A donor in a parabolic dot

The confinement has ω_x = 0.25, ω_y = 0.5 and ω_z = 1. In effective atomic units and without spin, H = ½p² + 0.03125x² + 0.125y² + ½z² − 1/r. Enclose E, the lowest level with even parity under x → −x, even parity under y → −y and odd parity under z → −z, in the 3D continuum.

Bounds, including intermediate ones, are rounded outwards (lower ones down, upper ones up). Gaps and percentages come from the printed numbers.

Expanded, H = H₀ − 1/r with H₀ = ½p² + 0.03125x² + 0.125y² + ½z². Its normal modes have Ω = 0.25 along x; Ω = 0.5 along y; Ω = 1 along z, with one quantum of 1 for the odd parity. So its spectrum in the sector starts at E₀ = 1.875.

Dropping the harmonic terms leaves the Coulomb level n = 2, so E ≥ −1/8. Giving 0.165p² to the attraction puts its level n = 2 at −0.125/0.33. Then H₀ − 0.165p² starts at 1.875·√0.67 ≥ 1.5347. Together, E ≥ 1.1559. From above, the trial function r e^(−λr) with nℓ, abs(m) = 2p, 0 has ⟨H⟩ = 0.5λ² − 0.5λ + (159/64)/λ², and λ = 1.6 gives E ≤ 1.4505.

To prove E ≥ ε, show that H − ε has no negative eigenvalue. For a share t of the kinetic energy, write H − ε = [t(p² + λ²)/2 − 1/r] + W. The bracket is diagonal in the Sturmians, which are Coulomb functions with the common exponent λ and ⟨1/r⟩ = 1. Its entries are tλn − 1, with n = radial nodes + ℓ + 1, so only the first few are negative. If W ≥ 0, then W ≥ WP(PWP)⁻¹PW for any projector P (Aronszajn), and with P on a few Sturmians that leaves a finite matrix. For one function φ, with w = ⟨s, Wφ⟩ on each Sturmian s, the determinant changes sign, so that one negative eigenvalue is lifted, if ⟨φ, Wφ⟩ + Σw²/(tλn − 1) < 0. Sturmians left out of a table have w = 0.

Take t = 0.254, λ = 1.8 and ε = 1.205. Then H₀ − 0.127p² starts at 1.875·√0.746 ≥ 1.6194. That is at least ε + tλ²/2 = 1.61648, so W ≥ 0. For the single Sturmian φ with nℓ, abs(m) = 2p, 0,
  Wφ = [2.6856/r − 2.825 + 0.03125x² + 0.125y² + ½z²]φ.
The table has each operator's element between s and φ at λ = 1. By scaling, w is their sum with the weights −2.825/1.8 ≈ −1.56944, 0.03125/1.8³ ≈ 0.00535837, 0.125/1.8³ ≈ 0.0214335 and 0.5/1.8³ ≈ 0.0857339, plus 2.6856 for s = φ.
s (nℓ, abs(m)) | overlap | x² | y² | z² | w | tλn − 1 | w²/(tλn − 1)
2p, 0 | 2 | 3 | 3 | 9 | 0.3987 | −0.0856 | −1.857
3p, 0 | −1 | −9/2 | −9/2 | −27/2 | 0.2915 | 0.3716 | 0.2287
4p, 0 | 0 | 9√10/10 | 9√10/10 | 27√10/10 | 0.8083 | 0.8288 | 0.7883
4f, 2 | 0 | 2√6 | −2√6 | 0 | −0.07875 | 0.8288 | 0.007483
4f, 0 | 0 | −6√10/5 | −6√10/5 | 12√10/5 | 0.5490 | 0.8288 | 0.3637
5p, 0 | 0 | −3√5/10 | −3√5/10 | −9√5/10 | −0.1905 | 1.286 | 0.02822
5f, 2 | 0 | −√3 | √3 | 0 | 0.02784 | 1.286 | 6.0e-4
5f, 0 | 0 | 3√5/5 | 3√5/5 | −6√5/5 | −0.1941 | 1.286 | 0.02930
The last column and ⟨φ, Wφ⟩ = 0.3987 add up to −0.012 < 0. That lifts the bracket's only negative entry, so E ≥ 1.205.

Now P takes all Sturmians with n ≤ N. The upper bound is Rayleigh–Ritz's in the same shells, with its own λ, and both are checked in interval arithmetic.
N | functions | λ | t | lower | upper | gap/binding | seconds, given λ
2 | 1 | 1.9 | 0.237 | 1.206 | 1.46 | 0.39 | 0.01
3 | 2 | 2.5 | 0.161 | 1.214 | 1.35 | 0.21 | 0.01
4 | 5 | 2 | 0.217 | 1.2240 | 1.258 | 0.053 | 0.01
6 | 14 | 2 | 0.216 | 1.2278 | 1.2339 | 0.0095 | 0.02
8 | 30 | 2.5 | 0.1572 | 1.22975 | 1.23047 | 0.0011 | 0.04
11 | 70 | 3 | 0.1179 | 1.230016 | 1.230071 | 8.5e-5 | 0.08
15 | 168 | 3 | 0.1179 | 1.2300501 | 1.23005248 | 3.7e-6 | 0.3
21 | 440 | 4 | 0.072 | 1.2300522108 | 1.2300522139 | 4.8e-9 | 0.5
The binding energy obeys 0.6449477861 ≤ E₀ − E ≤ 0.6449477892, and relative gaps use its lower end. The earlier lower bounds fall short of the best upper one by 210% (free atom), 11% (shared kinetic energy) and 3.9% (one-function projection).

Keeping only the lowest angular momenta, at N = 11 and the same λ, with t searched afresh:
max ℓ | its weight in ψ at N = 21 (uncertified) | lower | upper
1 | 0.9317 | 1.218 | 1.318
3 | 0.0635 | 1.2290 | 1.2400
5 | 0.0044 | 1.22990 | 1.2312
7 | 3.3e-4 | 1.229995 | 1.23018

The best Ritz function's moments (uncertified), with the first trial's in brackets, are ⟨1/r⟩ ≈ 0.706 (0.800), ⟨x²⟩ ≈ 1.05 (0.586), ⟨y²⟩ ≈ 0.741 (0.586) and ⟨z²⟩ ≈ 1.33 (1.76).

Other levels, bounded the same way:
sector | level | lower | upper | level − E ≥ | ≤
even in x, even in y, even in z | 1 | −0.15331 | −0.15330 | −1.38337 | −1.38335
odd in x, even in y, even in z | 1 | 0.62627 | 0.62628 | −0.60379 | −0.60377
odd in x, even in y, odd in z | 1 | 1.69923 | 1.69925 | 0.46917 | 0.46920

The sector's lowest level of H + gz² is concave in g, and its slope is the mean ⟨z²⟩. So the chords between lower bounds at ±g and E ≤ 1.2300522139 enclose that mean.
g | lower at g | lower at −g | mean ≥ | ≤
0.009 | 1.2419967347 | 1.2180109740 | 1.327 | 1.338
0.0009 | 1.2312509751 | 1.2288524794 | 1.3319 | 1.3331
0.00009 | 1.2301721307 | 1.2299322812 | 1.33240 | 1.33259